Raising a lower bound with dressed operators: 9 electrons in 6 orbitals of the carbon dioxide anion with its C–O3 bond stretched to 1.65 Å

The carbon dioxide anion (CO₂⁻, SMILES O=[C][O-], with its heavy atoms numbered from the left), with its C–O3 bond stretched from 1.25 to 1.65 Å. It lies in the xy plane. Bond lengths in Å: O1–C 1.25. We keep 9 electrons in 6 localized ROHF/6-31G orbitals of the doublet, and freeze the other 14. Filled in the mean field: 1 = σ(C–O3), 2 = π(O1–C), 3 = p(O3), 4 = pz(O3). Half filled: 5 = σ*(O1–C–O3). Empty: 6 = σ*(C–O3).

Let a_p and b_p remove an up and a down electron from orbital p, and E_pq = a_p†a_q + b_p†b_q. Then H = Σ h_pq E_pq + ½ Σ (pq|rs) (E_pq E_rs − δ_qr E_ps) is defined by these rounded integrals, with h_pq = h_qp and (pq|rs) = (qp|rs) = (rs|pq). Any others are set to zero. That can drop small repulsion integrals. With that and the rounding, this H is only a model of the active space. Energies are in millihartree.
h11 = −3806, h22 = −2795, h33 = −3840, h44 = −3826, h55 = −3214, h66 = −3388, h12 = −123, h13 = −78, h15 = −396, h16 = 144, h23 = −39, h25 = −205, h26 = −106, h35 = 125, h36 = 124, h56 = 406
(11|11) = 595, (11|22) = 310, (11|33) = 443, (11|44) = 441, (11|55) = 469, (11|66) = 538, (22|22) = 652, (22|33) = 225, (22|44) = 218, (22|55) = 354, (22|66) = 357, (33|33) = 697, (33|44) = 632, (33|55) = 421, (33|66) = 505, (44|44) = 701, (44|55) = 416, (44|66) = 498, (55|55) = 459, (55|66) = 466, (66|66) = 584
(12|12) = 12, (13|13) = 21, (14|14) = 21, (15|15) = 109, (16|16) = 99, (25|25) = 64, (26|26) = 45, (34|34) = 33, (35|35) = 31, (36|36) = 40, (45|45) = 15, (46|46) = 20, (56|56) = 102
(11|12) = 11, (11|16) = 56, (11|23) = 16, (11|25) = 67, (11|26) = 51, (11|36) = 12, (11|56) = −24, (22|13) = 11, (22|15) = −37, (22|16) = 39, (22|23) = −10, (22|25) = −99, (22|26) = −67, (22|35) = 31, (22|36) = 36, (22|56) = 94, (33|12) = 27, (33|15) = 127, (33|16) = −80, (33|23) = −10, (33|25) = 42, (33|26) = 14, (33|35) = −66, (33|36) = −68, (33|56) = −134, (44|12) = 26, (44|15) = 127, (44|16) = −83, (44|23) = −8, (44|25) = 41, (44|26) = 12, (44|35) = −57, (44|36) = −59, (44|56) = −140, (55|15) = −10, (55|16) = −11, (55|25) = 41, (55|26) = 22, (55|56) = −13, (66|12) = 23, (66|13) = 24, (66|15) = 53, (66|16) = 16, (66|23) = 10, (66|25) = 43, (66|26) = 38, (66|56) = −41
(12|13) = 8, (12|15) = 28, (12|56) = −14, (13|15) = 13, (13|16) = 11, (13|35) = 13, (13|36) = −9, (14|45) = 11, (14|46) = −11, (15|16) = −45, (15|23) = −9, (15|25) = −12, (15|26) = −12, (15|35) = −34, (15|36) = −26, (15|56) = −78, (16|23) = 11, (16|26) = 20, (16|35) = 26, (16|36) = 36, (16|56) = 61, (23|25) = 12, (23|26) = 13, (23|56) = 8, (25|26) = 48, (25|56) = −12, (35|56) = 36, (36|56) = 37, (45|46) = −12

E₀ is the lowest energy of this finite-basis H for 9 electrons with total spin 1/2. ⟨H⟩ is linear in the moments γ_pq = ⟨E_pq⟩ and Γ(pq|rs) = ⟨E_pq E_rs⟩ − δ_qr γ_ps, the spin-free one- and two-electron reduced density matrices (RDMs). As H is real, we can take the state to be real, with γ_pq = γ_qp and Γ(pq|rs) = Γ(rs|pq) = Γ(qp|sr). Minimizing ⟨H⟩ over all values of the moments that meet a chosen set of necessary conditions is a semidefinite program, and gives a lower bound (the variational 2-RDM method, or bootstrap).

Our operators are the excitations E_pq, the triplet excitations M_pq = √6 b_p†a_q, the singlet pairs S_pq = b_q a_p + b_p a_q, the triplet pairs T_pq = √6 a_q a_p, the hole pairs S† and T†, and c_p = √2 a_p and c†. The square roots only clear fractions. Averaging a state over all directions of its spin leaves γ and Γ unchanged, so we always do so, for trial states too. Then γ and Γ determine the averages of our operators' products. Normal ordering gives
⟨E_pq†E_rs⟩ = δ_pr γ_qs + Γ(qp|rs)
⟨M_pq†M_rs⟩ = 3δ_pr γ_qs − Γ(qp|rs) − 2Γ(qs|rp)
⟨S_pq†S_rs⟩ = Γ(pr|qs) + Γ(ps|qr)

The N-representability conditions that we impose are:
- Sum rules, two for the number of electrons and one for the total spin: Σ γ_pp = 9, Σ_r Γ(pq|rr) = 8γ_pq and Σ Γ(pq|qp) = −24.
- Box bounds: 0 ≤ γ_pp ≤ 2, 0 ≤ Γ(pp|qq) ≤ 4, and any other γ is within ±1 and Γ within ±2.
- ⟨A†A⟩ ≥ 0 for each single operator A above.
- The square O†O has ⟨O†O⟩ ≥ 0 for every real combination O of the operators in a chosen basis, so that their moment matrix ⟨A†B⟩ is positive semidefinite. It has a block for each type of operator, and the constant 1 counts as type E. Complete blocks give the P (S, T), Q (S†, T†) and G (E, M) conditions.

This H is small enough to diagonalize, so we do that first. To make a trial state, we take the main kets of the exact lowest state, and optimize and round their amplitudes. This trial state, which we don't normalize, gives an upper bound. In its kets, pq creates the singlet pair a_p†b_q† + a_q†b_p†, pp creates a_p†b_p†, and a lone p creates a_p†.
ψ = 200|11 22 33 44 5⟩ − 80|11 22 44 55 3⟩ + 31|11 22 44 56 3⟩ − 19|11 22 33 44 6⟩ + 18|11 22 36 44 5⟩ + 15|11 33 44 55 2⟩ − 14|22 33 44 66 5⟩ + 12|15 22 33 44 6⟩ − 11|11 22 44 66 5⟩ + 9|11 22 44 66 3⟩ + 8|16 22 44 55 3⟩ + 8|22 33 44 66 1⟩ + 7|13 22 44 66 5⟩ − 7|22 33 44 55 6⟩ − 7|22 33 44 56 1⟩ − 6|11 33 44 66 5⟩ − 6|22 36 44 55 1⟩ + 5|11 33 44 55 6⟩ + 5|22 33 44 55 1⟩ − 4|11 22 33 66 5⟩ + 4|11 25 33 44 6⟩ − 3|11 22 33 55 6⟩ + 3|11 44 55 66 3⟩ + 3|12 33 44 66 5⟩ + 3|15 22 44 66 3⟩ − 2|11 23 44 55 6⟩ + 2|22 44 55 66 3⟩
Its energy is U ≈ −17155.029. The orbitals hold 1.97, 1.99, 1.83, 2.00, 1.13 and 0.08 electrons. By the gap we mean U minus the lower bound, and by a gain or loss a rise or fall of the lower bound. We also solve with complete blocks beforehand, and use that bound and E₀ to judge our progress and decide when to stop.

We start with these operators in the basis:
Complete blocks: S†, T†
The bound is then −17288.3.

The solver's cost grows with the size of the moment matrix, so here we add dressed operators: fixed combinations of up to 6 terms, each of which takes only one row. To find candidates, we take the matrix that each block would have if it were complete, as 1 − θ times its value at the minimizer plus θ times its value in ψ. We search it for small submatrices with a negative eigenvalue, and round the lowest eigenvectors of the most promising. There are three ways to use each: imposing only its own square, adding it to the basis as one operator, so that it can mix with the others in its block, and adding each of its terms separately. Each way includes the one before. At each step we try each candidate as one operator, and keep the one that gains most. Afterwards we compare the three ways for the winner and a random sample of the others. Choices are made before rounding, and ties or very near ties are broken arbitrarily. Gains, losses and computed bounds follow from the rounded gaps, so a very small gain or loss shows as zero. Moments, matrix entries, weights and other diagnostics are each rounded from unrounded values, so they can disagree in the last digits, or show as zero when small. Numbers are computed in floating point unless they are called proved. Proved bounds are rounded outwards, and the windows between them come from the printed numbers. By the minimizer we mean the optimal moments, taken near their analytic centre if they aren't unique.

The dual solution is a certificate: it writes ⟨H⟩ as the bound plus nonnegative terms, such as weighted squares. A term's slack is its value in ψ, so the slacks add up to the gap and show where the bound, or ψ, falls short. In a tight certificate, an operator's square can therefore have a large weight only if the operator nearly annihilates ψ. A certificate's split into squares isn't unique, so squares that we quote in different places can come from different splits. If a square averages to −v at the minimizer, forcing it up to zero should raise the bound by about kv²/2, where k is its stiffness. A new operator often gains more than that, since it allows other squares too. One extra solve gives the stiffness of every square: 1/k = gᵀ(∇²Φ)⁻¹g, where g is the gradient of that average with respect to the independent moments, and Φ = −μ Σ log det is the interior-point solver's barrier, summed over the blocks and scalar inequalities, at the central path's point with μ = gap/200.

Step 1. The gap is 133.3. We try 16 candidates, and show 6.
The minimizer has Γ(55|56) = −0.57 (−0.08 in ψ; coefficient −26 in ⟨H⟩, counting every term with this moment), γ56 = −0.43 (−0.15 in ψ; coefficient 812 in ⟨H⟩), Γ(56|65) = −0.20 (−0.01 in ψ; coefficient 102 in ⟨H⟩), γ55 = 1.20, γ66 = 0.24 and Γ(55|55) = 0.48. For O = E56 + 0.5 E55,
⟨O†O⟩ = [γ66 + Γ(56|65)] + 0.25[γ55 + Γ(55|55)] + [γ56 + Γ(55|56)] = 0.04 + 0.42 − 1.00 = −0.54, against 0.20 in ψ.
θ | O | ⟨O†O⟩ | in ψ | k | kv²/2 | gain from its square | as one operator | as separate terms
0 | E56 + 0.5 E55 | −0.54 | 0.20 | 230 | 34 | 16.7 | 16.7 | 20.9
0.7 | E56 + 0.6 E55 − 0.2 E44 | −0.63 | 0.049 | 270 | 54 | 22.1 | 22.1 | 23.0
0.7 | M66 − 0.9 M36 + 0.4 M65 − 0.3 M35 | −4.1 | 0.23 | 11 | 92 | 32.3 | 32.3 | 36.0
0.7 | S56 − 0.8 S66 − 0.6 S36 + 0.6 S55 − 0.4 S35 | −2.3 | 0.10 | 14 | 37 | 15.8 | 15.8 | 52.3
0 | S66 + 0.9 S36 + 0.5 S35 | −1.7 | 0.18 | 38 | 55 | 25.1 | 25.1 | 25.9
0 | T36 + 0.8 T56 + 0.6 T35 | −1.1 | 0.58 | 26 | 16 | 13.4 | 13.4 | 14.5
We keep M66 − 0.9 M36 + 0.4 M65 − 0.3 M35. To see why M36 and M35 go together, note that M36|11 22 44 56 3⟩ = M35|11 22 44 55 3⟩. These kets have amplitudes 31 and −80 in ψ, so they cancel in M36 + 0.39 M35. Its square averages to 0.036 in ψ, against 0.086 for M36 alone.

Step 2. The gap is 101.0. We try 14 candidates, and show 5.
Slack in each block or other part of the certificate, leaving out any that rounds to zero: single operators 5, M 2, S† 60, T† 34.
Terms with most slack, taking at most one from each block: the square of S55† + 0.81 S15† + 0.6 S35† + 0.57 S66† + … with weight 39 has 43; the square of T13† − 0.72 T35† + 0.46 T36† + 0.29 T16† + … with weight 106 has 21.
The minimizer has Γ(56|56) = −0.48 (−0.03 in ψ; coefficient 102 in ⟨H⟩), Γ(55|55) = 0.38, Γ(55|56) = −0.08, Γ(55|66) = 0.19, Γ(56|65) = −0.19, Γ(56|66) = −0.13 and Γ(66|66) = 0.14. For O = S66 + 0.8 S55 + 0.6 S56,
⟨O†O⟩ = 2Γ(66|66) + 1.28Γ(55|55) + 0.36[Γ(55|66) + Γ(56|65)] + 3.2Γ(56|56) + 2.4Γ(56|66) + 1.92Γ(55|56) = 0.28 + 0.49 + 0.00 − 1.54 − 0.31 − 0.15 = −1.23, against 0.20 in ψ.
θ | O | ⟨O†O⟩ | in ψ | k | kv²/2 | gain from its square | as one operator | as separate terms
0 | E56 + 0.6 E16 + 0.5 E65 + 0.4 E53 + 0.4 E66 | −0.83 | 0.26 | 150 | 52 | 17.1 | 17.1 | 25.4
0.7 | E56 + 0.6 E16 + 0.4 E66 + 0.3 E35 + 0.3 E53 + 0.3 E65 | −0.70 | 0.079 | 190 | 47 | 18.3 | 18.3 | 27.9
0.7 | S66 + 0.7 S56 + 0.6 S55 + 0.4 S36 + 0.1 S15 | −1.4 | 0.09 | 28 | 27 | 19.1 | 19.1 | 22.5
0.7 | S66 + 0.9 S56 + 0.6 S55 | −1.2 | 0.08 | 29 | 21 | 17.6 | 17.6 | 20.0
0 | S66 + 0.8 S55 + 0.6 S56 | −1.2 | 0.20 | 19 | 14 | 9.4 | 9.4 | 20.0
We keep S66 + 0.7 S56 + 0.6 S55 + 0.4 S36 + 0.1 S15. Since S36 takes an electron from the nearly empty σ*(C–O3), it nearly annihilates ψ, and its square averages to only 0.046 there.

Step 3. The gap is 81.9. We try 13 candidates, and show 6.
The off-diagonal moments that lower the minimizer's energy most, relative to ψ, are Γ(33|56) = −0.09 (−0.23 in ψ; coefficient −268 in ⟨H⟩), Γ(16|33) = 0.12 (−0.07 in ψ; coefficient −160 in ⟨H⟩), Γ(44|56) = −0.19 (−0.30 in ψ; coefficient −280 in ⟨H⟩) and Γ(56|56) = −0.22 (−0.03 in ψ; coefficient 102 in ⟨H⟩).
The minimizer has Γ(16|65) = −0.13 (0.03 in ψ; coefficient 122 in ⟨H⟩), Γ(66|66) = 0.18 (0.02 in ψ), γ55 = 1.18, γ66 = 0.18, Γ(11|55) = 2.21, Γ(15|51) = −1.06 and Γ(15|66) = −0.09. For O = M66 − 0.8 M15,
⟨O†O⟩ = [3γ66 − 3Γ(66|66)] + 0.64[3γ55 − 2Γ(11|55) − Γ(15|51)] + 1.6[Γ(15|66) + 2Γ(16|65)] = 0.00 + 0.12 − 0.56 = −0.44, against 0.24 in ψ.
θ | O | ⟨O†O⟩ | in ψ | k | kv²/2 | gain from its square | as one operator | as separate terms
0 | E56 + 0.8 E16 + 0.4 E53 + 0.3 E65 + 0.2 E61 | −0.59 | 0.16 | 99 | 17 | 12.4 | 12.4 | 14.4
0 | E56 + 0.8 E16 + 0.4 E53 | −0.37 | 0.072 | 120 | 8.2 | 7.7 | 7.7 | 8.0
0.7 | E56 + 0.8 E16 + 0.3 E53 − 0.2 E51 + 0.1 E61 + 0.1 E65 | −0.51 | 0.034 | 140 | 18 | 14.9 | 14.9 | 18.8
0 | E56 + 0.8 E16 + 0.4 E53 + 0.3 E65 | −0.50 | 0.14 | 110 | 14 | 10.1 | 10.1 | 11.0
0 | M66 − 0.8 M15 | −0.44 | 0.24 | 44 | 4.3 | 3.1 | 5.1 | 5.1
0.7 | M66 − 0.7 M26 − 0.6 M16 − 0.5 M15 + 0.4 M56 + 0.1 M65 | −0.91 | 0.17 | 5.3 | 2.2 | 2.5 | 4.2 | 7.7
We keep E56 + 0.8 E16 + 0.3 E53 − 0.2 E51 + 0.1 E61 + 0.1 E65. Note that E56|11 22 44 56 3⟩ = −2 E53|11 22 33 44 5⟩ and E56|11 22 36 44 5⟩ = E53|11 22 33 44 5⟩. In ψ, |11 22 44 56 3⟩, |11 22 36 44 5⟩ and |11 22 33 44 5⟩ have amplitudes 31, 18 and 200, so they cancel in E56 + 0.22 E53. Its square averages to 0.039 in ψ, against 0.075 for E56 alone.

Step 4. The gap is 67.0. We try 12 candidates, and show 4.
Slack by part: single operators 3, E 2, M 2, S 2, S† 32, T† 26.
The minimizer has Γ(36|65) = −0.23 (0.01 in ψ; coefficient 74 in ⟨H⟩), Γ(56|65) = −0.20 (−0.01 in ψ; coefficient 102 in ⟨H⟩), γ11 = 1.92, γ16 = −0.04, γ66 = 0.20, Γ(15|36) = 0.16, Γ(15|51) = −1.16, Γ(15|56) = 0.22 and Γ(36|63) = −0.04. For O = E56 + 0.7 E36 − 0.3 E51,
⟨O†O⟩ = [γ66 + Γ(56|65)] + 0.49[γ66 + Γ(36|63)] + 0.09[γ11 + Γ(15|51)] + 1.4Γ(36|65) − 0.6[γ16 + Γ(15|56)] − 0.42Γ(15|36) = 0.00 + 0.08 + 0.07 − 0.32 − 0.11 − 0.07 = −0.35, against 0.077 in ψ.
θ | O | ⟨O†O⟩ | in ψ | k | kv²/2 | gain from its square | as one operator | as separate terms
0 | E56 + 0.7 E36 + 0.4 E55 − 0.3 E51 − 0.2 E33 + 0.2 E61 | −0.58 | 0.073 | 30 | 5.0 | 1.9 | 5.5 | 23.7
0 | E56 + 0.7 E36 − 0.3 E51 | −0.35 | 0.077 | 47 | 2.9 | 1.2 | 1.6 | 15.0
0 | E56 + 0.7 E36 + 0.4 E55 − 0.3 E51 − 0.2 E33 | −0.50 | 0.047 | 28 | 3.5 | 1.3 | 3.3 | 20.1
0.7 | S56 + 0.6 S36 + 0.3 S55 + 0.2 S66 + 0.1 S35 | −0.42 | 0.049 | 52 | 4.6 | 1.7 | 3.4 | 4.1
We keep E56 + 0.7 E36 + 0.4 E55 − 0.3 E51 − 0.2 E33 + 0.2 E61. Note that E55|11 22 33 44 5⟩ = 0.5 E33|11 22 33 44 5⟩. So this ket of ψ is annihilated by E55 − 0.5 E33. Its square averages to 0.33 in ψ, against 1.4 for E55 alone.

Step 5. The gap is 61.5. We try 17 candidates, and show 5.
Terms with most slack: the square of S15† + 0.84 S35† + 0.8 S13† + 0.73 S11† + … with weight 44 has 17; the square of T13† − 0.28 T56† − 0.18 T25† + 0.16 T12† + … with weight 88 has 15.
The minimizer has Γ(16|66) = −0.16 (0.00 in ψ; coefficient 32 in ⟨H⟩) and Γ(66|66) = 0.20 (0.02 in ψ). For A = M66, B = M16 and C = M26,
⟨A†A⟩ = 3γ66 − 3Γ(66|66) = 0
⟨A†B⟩ = −3Γ(16|66) = 0.48, ⟨B†B⟩ = 3γ66 − 2Γ(11|66) − Γ(16|61) = 0.26
⟨A†C⟩ = −3Γ(26|66) = 0.27, ⟨B†C⟩ = −2Γ(12|66) − Γ(16|62) = 0.03, ⟨C†C⟩ = 3γ66 − 2Γ(22|66) − Γ(26|62) = 0.05
So O = A − 0.7B − 0.5C has ⟨O†O⟩ = −0.78, against 0.22 in ψ.
θ | O | ⟨O†O⟩ | in ψ | k | kv²/2 | gain from its square | as one operator | as separate terms
0.7 | E36 + 0.5 E16 + 0.4 E31 + 0.3 E66 + 0.2 E65 + 0.1 E61 | −0.29 | 0.032 | 230 | 10 | 9.5 | 10.8 | 22.0
0.7 | M66 − 0.9 M16 + 0.2 M65 | −0.83 | 0.14 | 6.8 | 2.3 | 3.4 | 4.6 | 6.2
0 | M66 − 0.7 M16 − 0.5 M26 | −0.78 | 0.22 | 10 | 3.0 | 3.8 | 7.0 | 7.2
0 | S16 + 0.7 S66 + 0.3 S15 | −0.26 | 0.080 | 39 | 1.3 | 1.7 | 5.3 | 6.2
0.7 | S16 + 0.8 S66 + 0.2 S15 + 0.1 S11 | −0.35 | 0.043 | 31 | 1.9 | 2.4 | 5.3 | 7.0
We keep E36 + 0.5 E16 + 0.4 E31 + 0.3 E66 + 0.2 E65 + 0.1 E61. Note that E36|22 36 44 55 1⟩ = −2 E31|11 22 44 55 3⟩ and E36|16 22 44 55 3⟩ = E31|11 22 44 55 3⟩. In ψ, |22 36 44 55 1⟩, |16 22 44 55 3⟩ and |11 22 44 55 3⟩ have amplitudes −6, 8 and −80, so they cancel in E36 + 0.25 E31. Its square averages to 0.010 in ψ, against 0.017 for E36 alone.

Step 6. The gap is 50.7. We try 18 candidates, and show 5.
The minimizer has Γ(56|56) = −0.50 (−0.03 in ψ; coefficient 102 in ⟨H⟩), Γ(55|56) = −0.30 (−0.08 in ψ; coefficient −26 in ⟨H⟩), γ55 = 1.13, γ56 = −0.21, γ66 = 0.19, Γ(55|55) = 0.41 and Γ(56|65) = −0.04. For O = E56 + 0.5 E65 + 0.4 E55,
⟨O†O⟩ = [γ66 + Γ(56|65)] + 0.25[γ55 + Γ(56|65)] + 0.16[γ55 + Γ(55|55)] + Γ(56|56) + 0.8[γ56 + Γ(55|56)] + 0.4Γ(55|56) = 0.15 + 0.27 + 0.25 − 0.50 − 0.41 − 0.12 = −0.36, against 0.34 in ψ.
θ | O | ⟨O†O⟩ | in ψ | k | kv²/2 | gain from its square | as one operator | as separate terms
0 | E56 + 0.4 E55 + 0.4 E65 − 0.4 E66 | −0.55 | 0.29 | 16 | 2.4 | 2.9 | 6.2 | 14.7
0 | E56 + 0.5 E65 + 0.4 E55 | −0.36 | 0.34 | 28 | 1.8 | 2.4 | 7.1 | 13.6
0 | E36 − 0.7 E56 | −0.13 | 0.038 | 310 | 2.6 | 3.1 | 5.1 | 11.5
0 | S66 + 0.8 S55 | −0.68 | 0.32 | 5.1 | 1.2 | 1.2 | 2.3 | 3.7
0.7 | S56 − 0.9 S66 − 0.3 S16 − 0.2 S15 − 0.1 S11 | −0.73 | 0.068 | 7.3 | 1.9 | 2.1 | 2.8 | 5.0
We keep E56 + 0.5 E65 + 0.4 E55.

Step 7. The gap is 43.6. We try 14 candidates, and show 4.
Slack by part: single operators 1.7, E 5.0, M 1.5, S 1.4, S† 17.4, T† 16.6.
The minimizer has Γ(26|65) = −0.07 (0.00 in ψ; coefficient 0 in ⟨H⟩) and Γ(26|62) = −0.20 (−0.08 in ψ; coefficient 45 in ⟨H⟩). For A = E26, B = E56 and C = E36,
⟨A†A⟩ = γ66 + Γ(26|62) = 0
⟨A†B⟩ = Γ(26|65) = −0.07, ⟨B†B⟩ = γ66 + Γ(56|65) = 0.11
⟨A†C⟩ = Γ(26|63) = 0.03, ⟨B†C⟩ = Γ(36|65) = 0.11, ⟨C†C⟩ = γ66 + Γ(36|63) = 0.11
So O = A + 0.8B − 0.6C has ⟨O†O⟩ = −0.14, against 0.051 in ψ.
θ | O | ⟨O†O⟩ | in ψ | k | kv²/2 | gain from its square | as one operator | as separate terms
0 | E26 + 0.8 E56 − 0.6 E36 | −0.14 | 0.051 | 45 | 0.4 | 0.7 | 1.6 | 8.7
0.7 | E26 − 0.7 E36 + 0.7 E56 + 0.1 E55 | −0.18 | 0.018 | 57 | 0.9 | 1.3 | 1.8 | 9.2
0 | M66 − 0.5 M25 − 0.5 M26 − 0.1 M63 | −0.37 | 0.22 | 17 | 1.2 | 1.5 | 2.7 | 2.7
0.7 | M25 − 0.9 M66 + 0.6 M36 − 0.2 M55 − 0.1 M65 | −0.43 | 0.084 | 14 | 1.3 | 1.4 | 2.1 | 2.7
We keep M66 − 0.5 M25 − 0.5 M26 − 0.1 M63. Since M26 puts an electron into the nearly full π(O1–C), it nearly annihilates ψ, and its square averages to only 0.0092 there.

Step 8. The gap is 40.9. We try 14 candidates, and show 4.
The minimizer has Γ(36|65) = 0.113 (0.01 in ψ; coefficient 74 in ⟨H⟩), Γ(36|55) = 0.16 (0.01 in ψ; coefficient 0 in ⟨H⟩), γ55 = 1.17, γ56 = −0.07, γ66 = 0.204, Γ(36|63) = −0.112, Γ(55|55) = 0.36, Γ(55|56) = −0.08 and Γ(56|65) = −0.070. For O = E36 − 0.8 E56 − 0.2 E55,
⟨O†O⟩ = [γ66 + Γ(36|63)] + 0.64[γ66 + Γ(56|65)] + 0.04[γ55 + Γ(55|55)] − 1.6Γ(36|65) − 0.4Γ(36|55) + 0.32[γ56 + Γ(55|56)] = 0.092 + 0.086 + 0.061 − 0.181 − 0.064 − 0.048 = −0.054, against 0.025 in ψ.
θ | O | ⟨O†O⟩ | in ψ | k | kv²/2 | gain from its square | as one operator | as separate terms
0 | E36 − 0.7 E15 + 0.4 E35 + 0.4 E65 − 0.2 E33 + 0.2 E63 | −0.23 | 0.19 | 50 | 1.3 | 1.3 | 5.1 | 13.2
0 | E36 − 0.8 E56 − 0.2 E55 | −0.054 | 0.025 | 390 | 0.6 | 0.7 | 1.5 | 7.6
0 | S56 + S66 + 0.5 S55 + 0.3 S35 | −0.10 | 0.17 | 62 | 0.3 | 0.3 | 0.7 | 1.0
0 | T56 + 0.7 T36 + 0.5 T16 + 0.2 T35 − 0.1 T13 | −0.12 | 0.069 | 64 | 0.5 | 0.7 | 0.7 | 0.8
We keep E36 − 0.7 E15 + 0.4 E35 + 0.4 E65 − 0.2 E33 + 0.2 E63.

Step 9. The gap is 35.8. We try 13 candidates, and show 5.
The minimizer has Γ(55|56) = −0.18 (−0.08 in ψ; coefficient −26 in ⟨H⟩) and Γ(56|56) = −0.12 (−0.03 in ψ; coefficient 102 in ⟨H⟩). For A = S56, B = S66, C = S26 and D = S55,
⟨A†A⟩ = Γ(55|66) + Γ(56|65) = 0.200
⟨A†B⟩ = 2Γ(56|66) = −0.056, ⟨B†B⟩ = 2Γ(66|66) = 0.21
⟨A†C⟩ = Γ(25|66) + Γ(26|65) = −0.060, ⟨B†C⟩ = 2Γ(26|66) = −0.097, ⟨C†C⟩ = Γ(22|66) + Γ(26|62) = 0.17
⟨A†D⟩ = 2Γ(55|56) = −0.358, ⟨B†D⟩ = 2Γ(56|56) = −0.23, ⟨C†D⟩ = 2Γ(25|65) = 0.01, ⟨D†D⟩ = 2Γ(55|55) = 1.12
So O = A + 0.9B + 0.6C + 0.5D has ⟨O†O⟩ = −0.13, against 0.087 in ψ.
θ | O | ⟨O†O⟩ | in ψ | k | kv²/2 | gain from its square | as one operator | as separate terms
0.7 | E46 + 0.8 E45 + 0.2 E43 | −0.063 | 0.0009 | 200 | 0.4 | 0.2 | 0.2 | 0.2
0 | E16 + 0.3 E53 + 0.3 E66 + 0.1 E61 + 0.1 E65 | −0.055 | 0.047 | 470 | 0.7 | 0.7 | 7.4 | 10.2
0 | M26 − M66 + 0.8 M16 − 0.2 M65 − 0.1 M61 | −0.33 | 0.12 | 10 | 0.5 | 0.6 | 0.8 | 1.7
0 | S56 + 0.9 S66 + 0.6 S26 + 0.5 S55 | −0.13 | 0.087 | 65 | 0.5 | 0.5 | 0.8 | 1.0
0.7 | S56 + 0.9 S66 + 0.5 S26 + 0.4 S55 + 0.1 S25 + 0.07 S33 | −0.18 | 0.050 | 56 | 0.9 | 0.9 | 1.4 | 2.2
We keep E16 + 0.3 E53 + 0.3 E66 + 0.1 E61 + 0.1 E65.

Step 10. The gap is 28.42. We try 16 candidates, and show 5.
Slack by part: single operators 0.1, E 9.2, M 1.0, S 0.7, S† 7.6, T† 9.8.
Terms with most slack: the square of E56 + 0.85 E16 + 0.76 E36 + 0.32 E65 + … with weight 95 has 8; the square of T15† + 0.93 T16† + 0.55 T35† − 0.41 T36† + … with weight 39 has 6.
Off the diagonal, the energy is lowered most by γ36 = −0.06 (0.02 in ψ; coefficient 248 in ⟨H⟩), Γ(11|25) = −0.24 (−0.13 in ψ; coefficient 134 in ⟨H⟩), Γ(56|56) = −0.17 (−0.03 in ψ; coefficient 102 in ⟨H⟩) and Γ(22|36) = −0.11 (0.04 in ψ; coefficient 72 in ⟨H⟩).
The minimizer has Γ(36|65) = 0.07 (0.01 in ψ; coefficient 74 in ⟨H⟩), Γ(26|63) = 0.033 (0.000 in ψ; coefficient 0 in ⟨H⟩), Γ(26|65) = −0.05 (0.00 in ψ; coefficient 0 in ⟨H⟩), γ66 = 0.113, Γ(26|62) = −0.11, Γ(36|63) = −0.10 and Γ(56|65) = 0.00. For O = E26 − E36 + 0.6 E56,
⟨O†O⟩ = [γ66 + Γ(26|62)] + [γ66 + Γ(36|63)] + 0.36[γ66 + Γ(56|65)] − 2Γ(26|63) + 1.2Γ(26|65) − 1.2Γ(36|65) = 0.003 + 0.013 + 0.041 − 0.066 − 0.060 − 0.084 = −0.153, against 0.037 in ψ.
θ | O | ⟨O†O⟩ | in ψ | k | kv²/2 | gain from its square | as one operator | as separate terms
0 | E26 − E36 + 0.7 E56 − 0.5 E16 + 0.3 E66 | −0.25 | 0.046 | 33 | 1.0 | 1.27 | 1.60 | 4.73
0 | E26 − E36 + 0.6 E56 | −0.15 | 0.037 | 51 | 0.57 | 0.99 | 1.59 | 3.27
0 | M66 − 0.7 M26 − 0.5 M25 + 0.5 M36 + 0.2 M65 | −0.36 | 0.17 | 17 | 1.1 | 1.05 | 1.30 | 1.63
0.7 | S66 + 0.9 S56 + 0.8 S26 + 0.5 S55 + 0.2 S25 + 0.1 S22 | −0.37 | 0.094 | 39 | 2.7 | 2.36 | 2.41 | 3.14
0.7 | S66 + 0.9 S56 + 0.8 S26 + 0.5 S55 + 0.2 S25 | −0.33 | 0.10 | 42 | 2.3 | 2.06 | 2.08 | 2.80
We keep S66 + 0.9 S56 + 0.8 S26 + 0.5 S55 + 0.2 S25 + 0.1 S22. Note that S56|11 22 44 56 3⟩ = S55|11 22 44 55 3⟩ and S56|11 22 36 44 5⟩ = −0.5 S55|11 22 44 55 3⟩. In ψ, |11 22 44 56 3⟩, |11 22 36 44 5⟩ and |11 22 44 55 3⟩ have amplitudes 31, 18 and −80, so they cancel in S56 + 0.28 S55. Its square averages to 0.028 in ψ, against 0.070 for S56 alone.

Step 11. The gap is 26.01. We try 12 candidates, and show 5.
The minimizer has Γ(66|66) = 0.11 (0.02 in ψ) and Γ(36|65) = 0.07 (0.01 in ψ; coefficient 74 in ⟨H⟩). For A = M66, B = M35 and C = M55,
⟨A†A⟩ = 3γ66 − 3Γ(66|66) = 0
⟨A†B⟩ = −Γ(35|66) − 2Γ(36|65) = −0.11, ⟨B†B⟩ = 3γ55 − 2Γ(33|55) − Γ(35|53) = 0.39
⟨A†C⟩ = −Γ(55|66) − 2Γ(56|65) = −0.09, ⟨B†C⟩ = −3Γ(35|55) = −0.77, ⟨C†C⟩ = 3γ55 − 3Γ(55|55) = 2.47
So O = A + 0.6B + 0.2C has ⟨O†O⟩ = −0.11, against 0.13 in ψ.
θ | O | ⟨O†O⟩ | in ψ | k | kv²/2 | gain from its square | as one operator | as separate terms
0 | E46 + 0.9 E45 | −0.095 | 0.0009 | 290 | 1.3 | 1.40 | 1.40 | 1.41
0.7 | E46 + 0.9 E45 + 0.3 E43 | −0.11 | 0.001 | 260 | 1.6 | 1.40 | 1.40 | 1.41
0 | M66 + 0.6 M35 + 0.2 M55 | −0.11 | 0.13 | 39 | 0.24 | 0.22 | 0.37 | 0.56
0 | S56 + 0.7 S55 + 0.7 S66 − 0.4 S36 + 0.2 S25 − 0.2 S35 | −0.066 | 0.10 | 54 | 0.12 | 0.18 | 0.64 | 0.87
0 | T56 + 0.5 T16 + 0.5 T36 + 0.1 T35 − 0.05 T13 | −0.033 | 0.047 | 190 | 0.10 | 0.17 | 0.17 | 0.19
We keep E46 + 0.9 E45 + 0.3 E43.

Step 12. The gap is 24.61. We try 16 candidates, and show 5.
The minimizer has Γ(56|66) = 0.04 (0.00 in ψ; coefficient −82 in ⟨H⟩) and Γ(66|66) = 0.057 (0.025 in ψ). For A = M56, B = M66 and C = M36,
⟨A†A⟩ = 3γ66 − 2Γ(55|66) − Γ(56|65) = 0.06
⟨A†B⟩ = −3Γ(56|66) = −0.13, ⟨B†B⟩ = 3γ66 − 3Γ(66|66) = 0.14
⟨A†C⟩ = −2Γ(35|66) − Γ(36|65) = −0.03, ⟨B†C⟩ = −3Γ(36|66) = −0.09, ⟨C†C⟩ = 3γ66 − 2Γ(33|66) − Γ(36|63) = 0.13
So O = A + 0.9B + 0.5C has ⟨O†O⟩ = −0.14, against 0.21 in ψ.
θ | O | ⟨O†O⟩ | in ψ | k | kv²/2 | gain from its square | as one operator | as separate terms
0 | E26 − 0.8 E36 | −0.035 | 0.013 | 200 | 0.12 | 0.22 | 0.55 | 0.85
0 | M66 + 0.8 M56 − 0.5 M25 + 0.5 M35 + 0.4 M36 + 0.3 M55 | −0.30 | 0.17 | 7.0 | 0.32 | 0.42 | 0.43 | 0.62
0 | M56 + 0.9 M66 + 0.5 M36 | −0.14 | 0.21 | 6.8 | 0.07 | 0.09 | 0.10 | 0.16
0 | M66 + 0.8 M56 − 0.6 M25 + 0.5 M35 + 0.4 M55 | −0.26 | 0.17 | 7.7 | 0.26 | 0.31 | 0.36 | 0.44
0 | S66 + 0.8 S55 − 0.4 S35 + 0.2 S25 + 0.1 S11 + 0.1 S33 | −0.20 | 0.10 | 13 | 0.26 | 0.30 | 0.72 | 1.14
We keep S66 + 0.8 S55 − 0.4 S35 + 0.2 S25 + 0.1 S11 + 0.1 S33.

Step 13. The gap is 23.89. We try 13 candidates, and show 6.
The minimizer has Γ(36|65) = 0.06 (0.01 in ψ; coefficient 74 in ⟨H⟩) and Γ(26|63) = 0.023 (0.000 in ψ; coefficient 0 in ⟨H⟩). For A = E26, B = E36 and C = E56,
⟨A†A⟩ = γ66 + Γ(26|62) = 0
⟨A†B⟩ = Γ(26|63) = 0.023, ⟨B†B⟩ = γ66 + Γ(36|63) = 0.03
⟨A†C⟩ = Γ(26|65) = −0.026, ⟨B†C⟩ = Γ(36|65) = 0.058, ⟨C†C⟩ = γ66 + Γ(56|65) = 0.08
So O = A − B + 0.7C has ⟨O†O⟩ = −0.094, against 0.045 in ψ.
θ | O | ⟨O†O⟩ | in ψ | k | kv²/2 | gain from its square | as one operator | as separate terms
0 | E26 − E36 + 0.7 E56 | −0.094 | 0.045 | 61 | 0.27 | 0.35 | 0.79 | 1.36
0 | E16 + 0.5 E35 + 0.4 E55 − 0.3 E33 + 0.2 E61 | −0.029 | 0.045 | 750 | 0.32 | 0.29 | 2.78 | 4.79
0 | M66 + 0.4 M15 − 0.4 M25 − 0.3 M56 + 0.2 M65 + 0.1 M61 | −0.19 | 0.11 | 25 | 0.45 | 0.28 | 0.31 | 0.45
0.7 | M15 + M66 − 0.8 M25 + 0.5 M11 − 0.4 M56 + 0.14 M65 | −0.29 | 0.090 | 13 | 0.55 | 0.36 | 0.39 | 0.52
0 | S56 − 0.8 S36 − 0.6 S16 + 0.5 S66 + 0.2 S55 − 0.1 S15 | −0.068 | 0.058 | 32 | 0.07 | 0.05 | 0.29 | 0.59
0 | S36 − 0.9 S56 − 0.4 S26 + 0.1 S15 | −0.034 | 0.060 | 75 | 0.04 | 0.04 | 0.25 | 0.46
We keep E16 + 0.5 E35 + 0.4 E55 − 0.3 E33 + 0.2 E61.

Step 14. The gap is 21.11. We try 12 candidates, and show 4.
Slack by part: E 7.9, M 0.2, S 1.4, S† 6.3, T† 5.3.
Terms with most slack: the square of E16 + 0.81 E56 + 0.75 E36 + 0.31 E55 + … with weight 116 has 6; the square of T16† + 0.7 T15† + 0.22 T12† − 0.18 T26† + … with weight 52 has 3.7; the square of S16† − 0.75 S35† − 0.68 S15† − 0.52 S55† + … with weight 42 has 3.3.
θ | O | ⟨O†O⟩ | in ψ | k | kv²/2 | gain from its square | as one operator | as separate terms
0 | E26 + 0.9 E56 − 0.2 E51 + 0.2 E55 + 0.1 E52 + 0.1 E61 | −0.11 | 0.040 | 110 | 0.67 | 0.52 | 3.17 | 8.11
0 | E26 + 0.9 E56 − 0.2 E51 + 0.2 E55 + 0.1 E52 | −0.089 | 0.041 | 110 | 0.44 | 0.39 | 3.51 | 7.01
0 | M36 − 0.7 M66 − 0.2 M65 − 0.1 M55 | −0.079 | 0.063 | 120 | 0.37 | 0.17 | 0.17 | 0.21
0 | S66 + 0.7 S36 + 0.4 S56 + 0.3 S35 + 0.1 S11 + 0.1 S13 | −0.040 | 0.039 | 46 | 0.04 | 0.03 | 0.32 | 1.05
We keep E26 + 0.9 E56 − 0.2 E51 + 0.2 E55 + 0.1 E52.

Step 15. The gap is 17.60. We try 14 candidates, and show 6.
θ | O | ⟨O†O⟩ | in ψ | k | kv²/2 | gain from its square | as one operator | as separate terms
0 | E56 + 0.4 E11 − 0.3 E44 + 0.3 E66 − 0.2 E51 + 0.15 E65 | −0.034 | 0.061 | 540 | 0.31 | 0.27 | 2.29 | 4.67
0.7 | E46 + 0.4 E45 + 0.3 E41 | −0.017 | 0.0008 | 1800 | 0.26 | 0.31 | 0.34 | 0.34
0 | E46 + 0.4 E45 | −0.0083 | 0.00074 | 5300 | 0.18 | 0.27 | 0.32 | 0.33
0 | M66 − 0.8 M56 − 0.6 M36 + 0.2 M65 | −0.10 | 0.12 | 25 | 0.13 | 0.05 | 0.11 | 0.17
0 | S56 + 0.9 S66 + 0.4 S55 + 0.1 S11 | −0.064 | 0.048 | 170 | 0.35 | 0.24 | 0.62 | 0.69
0 | T56 + 0.8 T36 + 0.7 T16 + 0.2 T26 + 0.13 T35 − 0.08 T13 | −0.0037 | 0.10 | 100 | <0.01 | 0.00 | 0.00 | 0.00
We keep E56 + 0.4 E11 − 0.3 E44 + 0.3 E66 − 0.2 E51 + 0.15 E65.

Step 16. The gap is 15.31. We try 12 candidates, and show 5.
Slack by part: E 6.1, S 0.7, S† 4.9, T† 3.6.
Terms with most slack: the square of E56 + 0.86 E16 + 0.67 E36 + 0.38 E35 + … with weight 106 has 4.3; the square of S16† − 0.66 S55† − 0.64 S35† − 0.61 S15† + … with weight 40 has 2.7; the square of T16† + 0.66 T15† + 0.29 T36† + 0.29 T12† + … with weight 59 has 2.1.
θ | O | ⟨O†O⟩ | in ψ | k | kv²/2 | gain from its square | as one operator | as separate terms
0 | E36 − 0.7 E26 − 0.6 E15 + 0.2 E65 − 0.1 E51 + 0.1 E63 | −0.058 | 0.024 | 450 | 0.76 | 0.83 | 2.43 | 6.15
0 | E36 − 0.8 E26 − 0.5 E15 + 0.2 E65 − 0.1 E51 | −0.054 | 0.020 | 420 | 0.61 | 0.66 | 2.15 | 5.36
0 | E36 − 0.9 E26 − 0.1 E51 + 0.1 E65 | −0.042 | 0.012 | 370 | 0.33 | 0.35 | 0.81 | 3.03
0 | S66 + 0.3 S55 + 0.1 S11 + 0.1 S15 + 0.1 S33 + 0.04 S22 | −0.039 | 0.049 | 240 | 0.18 | 0.22 | 0.58 | 0.60
0 | S66 + 0.3 S55 + 0.1 S11 + 0.1 S15 | −0.027 | 0.053 | 240 | 0.09 | 0.12 | 0.36 | 0.37
We keep E36 − 0.7 E26 − 0.6 E15 + 0.2 E65 − 0.1 E51 + 0.1 E63.

Step 17. The gap is 12.88. We try 15 candidates, and show 6.
Off the diagonal, the energy is lowered most by Γ(15|56) = 0.21 (0.17 in ψ; coefficient −156 in ⟨H⟩), Γ(16|16) = −0.18 (−0.12 in ψ; coefficient 99 in ⟨H⟩) and Γ(16|56) = −0.07 (−0.03 in ψ; coefficient 122 in ⟨H⟩).
θ | O | ⟨O†O⟩ | in ψ | k | kv²/2 | gain from its square | as one operator | as separate terms
0 | E15 − E56 − 0.3 E31 − 0.2 E65 − 0.1 E55 − 0.1 E63 | −0.023 | 0.044 | 790 | 0.21 | 0.23 | 2.37 | 3.61
0 | E15 − 0.9 E56 − 0.3 E31 − 0.3 E65 − 0.12 E55 | −0.015 | 0.048 | 800 | 0.09 | 0.10 | 2.60 | 3.26
0 | M36 + 0.8 M16 + 0.4 M56 − 0.4 M66 − 0.2 M65 − 0.1 M61 | −0.083 | 0.038 | 110 | 0.38 | 0.55 | 0.58 | 0.84
0.7 | M36 + 0.35 M35 + 0.1 M31 − 0.07 M65 − 0.04 M63 − 0.02 M61 | −0.027 | 0.0069 | 310 | 0.11 | 0.10 | 0.23 | 0.32
0 | M16 + 0.9 M36 − 0.1 M61 − 0.1 M65 − 0.06 M63 | −0.056 | 0.030 | 170 | 0.27 | 0.19 | 0.47 | 0.64
0 | S66 + 0.2 S35 + 0.1 S11 + 0.1 S15 | −0.061 | 0.036 | 100 | 0.19 | 0.15 | 0.61 | 0.79
We keep E15 − 0.9 E56 − 0.3 E31 − 0.3 E65 − 0.12 E55.

Step 18. The gap is 10.28. We try 14 candidates, and show 6.
Slack by part: E 4.0, S 0.7, S† 3.8, T† 1.8.
Terms with most slack: the square of E16 + 0.86 E56 − 0.7 E15 + 0.65 E36 + … with weight 125 has 2.7; the square of S12† + 0.95 S11† + 0.65 S22† + 0.57 S13† + … with weight 55 has 2.2; the square of T15† + 0.73 T16† + 0.45 T12† + 0.43 T36† + … with weight 40 has 1.1.
θ | O | ⟨O†O⟩ | in ψ | k | kv²/2 | gain from its square | as one operator | as separate terms
0 | E16 + 0.6 E26 − 0.6 E56 + 0.1 E61 + 0.1 E62 | −0.028 | 0.023 | 1200 | 0.47 | 0.48 | 0.96 | 2.02
0 | E16 − 0.6 E56 + 0.1 E61 | −0.015 | 0.016 | 2000 | 0.23 | 0.27 | 0.59 | 0.86
0.7 | E26 + 0.7 E16 − 0.4 E56 + 0.06 E61 + 0.05 E62 + 0.03 E52 | −0.022 | 0.0051 | 1800 | 0.44 | 0.47 | 1.27 | 2.49
0 | M16 + 0.8 M36 + 0.3 M56 − 0.2 M61 − 0.1 M63 − 0.1 M65 | −0.087 | 0.10 | 110 | 0.42 | 0.39 | 0.82 | 1.31
0 | S66 + 0.4 S56 + 0.2 S35 + 0.1 S11 + 0.1 S13 | −0.089 | 0.025 | 110 | 0.44 | 0.43 | 1.13 | 1.32
0.7 | S66 + 0.5 S56 + 0.2 S35 + 0.1 S13 + 0.07 S11 + 0.04 S22 | −0.10 | 0.013 | 100 | 0.50 | 0.49 | 1.13 | 1.41
We keep E26 + 0.7 E16 − 0.4 E56 + 0.06 E61 + 0.05 E62 + 0.03 E52.

With 18 dressed operators, the bound is −17164.04 and the gap is 9.01. We stop here to keep the program small. The operators' squares alone would leave a gap of 50.3, and their separate terms (40 operators) would leave 6.51.
For comparison, a greedy search with up to 18 plain operators, which also adds many operators at once and prunes them, picks these, with the gap after each: S55 and S56 → 103.3; S66 → 90.8; S16 → 81.2; S36 → 70.8; the constant, E15, E16, E22, E35, E36, E51, E55, E56, E61, E65 and E66 → 22.20; E53 → 16.04.

Completing every block, which gives all of P, Q and G, would leave a gap of 4.26. Adding the T1 and T2 conditions as well, ⟨O†O + OO†⟩ ≥ 0 for every cubic O, would leave 1.086.

The sum-of-squares certificate for the conditions that we chose, rounded to rational numbers and verified in exact arithmetic, proves E₀ ≥ −17164.04. These are some of its main squares:
weight | operator | slack
235 | S22† − 0.3 S25† − 0.2 S26† − 0.1 S12† + … | 0.2
142 | S15† + 0.24 S16† − 0.22 S56† − 0.21 S11† + … | 0.2
120 | E16 + 0.83 E56 − 0.8 E15 + 0.66 E36 + … | 2.5
82 | T16† + 0.37 T36† − 0.16 T35† + 0.14 T26† + … | 0.4
65 | T15† − 0.22 T35† + 0.18 T36† + 0.15 T26† + … | 0.6
45 | T13† − 0.22 T23† − 0.16 T35† − 0.14 T56† + … | 0.1

With the trial state, we have proved −17164.04 ≤ E₀ ≤ −17155.02, a window of 9.02. Our earlier diagonalization gave E₀ ≈ −17155.58, so the lower bound is off by 8.46 and the upper by 0.56.